Which solvable potential comes closest to a Coulomb-plus-logarithmic potential for bottomonium?

In the continuum in three dimensions, H = −0.2∇² + V(r), in GeV and GeV⁻¹, for two quarks of mass 5, with V(r) = −0.3/r + 0.6 ln r. With n radial nodes, bound the levels (n = 0, ℓ = 1), (n = 0, ℓ = 2), (n = 1, ℓ = 1) and (n = 2, ℓ = 0) by pointwise comparison with solvable potentials. Errors, in brackets, are relative to the kinetic energy.

Bounds are rounded outwards (lower ones down, upper ones up). Errors and the gap come from the printed numbers.

Let U be V plus the centrifugal term. If U − W ≥ c everywhere, min–max puts each level above c plus W's level, and U − W ≤ c puts it below. Each c is proved in interval arithmetic, for rounded parameters. Only some of the forms tried are listed. On each side the last is the best, leaving aside any that barely improves on a simpler one. Errors are measured from the middle of the node count's interval.

For n = 0, ℓ = 1, U = −0.3/r + 0.6 ln r + 0.4/r², and a validated node count gives 0.45890 < E < 0.45891, with a kinetic energy near 0.406.
- The Coulomb form, W = 0.2[s(s − 1)/r² − b/r], has the level 0.2[−b²/(2n + 2s)²]. With s = 2 and b = 5.71: W = 0.4/r² − 1.142/r and U − W ≥ 0.8033, tightest at r ≈ 1.4. Adding 0.2[−(5.71/4)²] ≈ −0.4076 gives E ≥ 0.395 (16%).
- The Pöschl–Teller form, W = 0.2[α²s(s − 1)/sinh²(αr) − α²b(b + 1) sech²(αr)], has the level 0.2[−α²(b − s − 2n)²] if b > s + 2n. With α = 0.57, s = 1.6 and b = 3.52: W = 0.0623808/sinh²(0.57r) − 1.033857792 sech²(0.57r) and U − W ≥ 0.6815, tightest at r ≈ 0.81 and 2.0. Adding 0.2[−(0.57·1.92)²] ≈ −0.23954 gives E ≥ 0.441 (4.4%).
- From below, the search found no gain from moving s away from 2 in the Coulomb form.
- The oscillator form, W = 0.2[s(s − 1)/r² + b²r²], has the level 0.2[b(4n + 2s + 1)]. With s = 2 and b = 0.778: W = 0.4/r² + 0.1210568r² and U − W ≤ −0.2061, tightest at r ≈ 1.8. Adding 0.2[0.778·5] ≈ 0.7780 gives E ≤ 0.572 (28%).
- The trigonometric Rosen–Morse form, W = 0.2[s(s − 1)α²/sin²(αr) − bα cot(αr)], has the level 0.2[−b²/(2n + 2s)² + α²(n + s)²] inside a wall at π/α. With α = 0.47, s = 2.3 and b = 6.06: W = 0.1320982/sin²(0.47r) − 0.56964 cot(0.47r) and U − W ≤ 0.57958, tightest at r ≈ 0.81 and 2.1. Adding 0.2[1.081² − (6.06/4.6)²] ≈ −0.11339 gives E ≤ 0.4662 (1.8%).
- From above, the search found no gain from moving s away from 2 in the oscillator form.
The gap is 6.2%. This is how far the two best curves lie from U:
r | 0.59 | 1 | 1.6 | 2.4 | 3.3
probability inside r | 2% | 14% | 49% | 86% | 98%
Pöschl–Teller, below | 0.0365 | 0.0053 | 0.0068 | 0.0062 | 0.0664
trigonometric Rosen–Morse, above | 0.0168 | 0.0022 | 0.0029 | 0.0015 | 0.0383

For n = 0, ℓ = 2, U = −0.3/r + 0.6 ln r + 1.2/r², and a validated node count gives 0.75055 < E < 0.75056, with a kinetic energy near 0.367.
- Coulomb, with s = 3 and b = 8.14: W = 1.2/r² − 1.628/r and U − W ≥ 1.0766, tightest at r ≈ 2.2. Adding 0.2[−(8.14/6)²] ≈ −0.3681 gives E ≥ 0.708 (12%).
- Pöschl–Teller, with α = 0.35, s = 2.46 and b = 5.67: W = 0.0879942/sinh²(0.35r) − 0.92656305 sech²(0.35r) and U − W ≥ 0.9966, tightest at r ≈ 1.4 and 3.1. Adding 0.2[−(0.35·3.21)²] ≈ −0.25245 gives E ≥ 0.7441 (1.8%).
- Oscillator, with s = 3 and b = 0.504: W = 1.2/r² + 0.0508032r² and U − W ≤ 0.1148, tightest at r ≈ 2.6. Adding 0.2[0.504·7] ≈ 0.7056 gives E ≤ 0.821 (19%).
- Trigonometric Rosen–Morse, with α = 0.3, s = 3.51 and b = 9.08: W = 0.1585818/sin²(0.3r) − 0.5448 cot(0.3r) and U − W ≤ 0.86646, tightest at r ≈ 1.5 and 3.1. Adding 0.2[1.053² − (9.08/7.02)²] ≈ −0.11284 gives E ≤ 0.7537 (0.86%).

For n = 1, ℓ = 1, U = −0.3/r + 0.6 ln r + 0.4/r², and a validated node count gives 0.8338 < E < 0.8339, with a kinetic energy near 0.367.
- Coulomb, with s = 2 and b = 8.12: W = 0.4/r² − 1.624/r and U − W ≥ 1.0748, tightest at r ≈ 2.2. Adding 0.2[−(8.12/6)²] ≈ −0.3663 gives E ≥ 0.708 (34%).
- Pöschl–Teller, with α = 0.4, s = 1.54 and b = 5.65: W = 0.0266112/sinh²(0.4r) − 1.20232 sech²(0.4r) and U − W ≥ 0.9511, tightest at r ≈ 0.77 and 3.5. Adding 0.2[−(0.4·2.11)²] ≈ −0.1425 gives E ≥ 0.808 (7.0%).
- Oscillator, with s = 2 and b = 0.382: W = 0.4/r² + 0.0291848r² and U − W ≤ 0.3088, tightest at r ≈ 3.4. Adding 0.2[0.382·9] ≈ 0.6876 gives E ≤ 0.997 (44%).
- Trigonometric Rosen–Morse, with α = 0.33, s = 2.47 and b = 7.67: W = 0.079081002/sin²(0.33r) − 0.50622 cot(0.33r) and U − W ≤ 0.8285, tightest at r ≈ 0.86 and 3.7. Adding 0.2[1.1451² − (7.67/6.94)²] ≈ 0.0180 gives E ≤ 0.847 (3.6%).

For n = 2, ℓ = 0, U = −0.3/r + 0.6 ln r, and a validated node count gives 0.9122 < E < 0.9123, with a kinetic energy near 0.370.
- Coulomb, with s = 1 and b = 8.16: W = −1.632/r and U − W ≥ 1.0785, tightest at r ≈ 2.2. Adding 0.2[−(8.16/6)²] ≈ −0.3699 gives E ≥ 0.708 (55%).
- Pöschl–Teller, with α = 0.54, s = 0.64 and b = 5.69: W = −0.013436928/sinh²(0.54r) − 2.220014952 sech²(0.54r) and U − W ≥ 0.8608, tightest at r ≈ 0.22 and 3.5. Adding 0.2[−(0.54·1.05)²] ≈ −0.0643 gives E ≥ 0.796 (31%).
- Oscillator, with s = 1 and b = 0.304: W = 0.0184832r² and U − W ≤ 0.4638, tightest at r ≈ 4.3. Adding 0.2[0.304·11] ≈ 0.6688 gives E ≤ 1.133 (60%).
- Trigonometric Rosen–Morse, with α = 0.36, s = 1.47 and b = 5.97: W = 0.017908128/sin²(0.36r) − 0.42984 cot(0.36r) and U − W ≤ 0.7974, tightest at r ≈ 0.43 and 4.3. Adding 0.2[1.2492² − (5.97/6.94)²] ≈ 0.1641 gives E ≤ 0.962 (13%).

By these comparisons, the step from (n = 0, ℓ = 2) up to (n = 1, ℓ = 1) is between 0.054 and 0.103, which proves their order.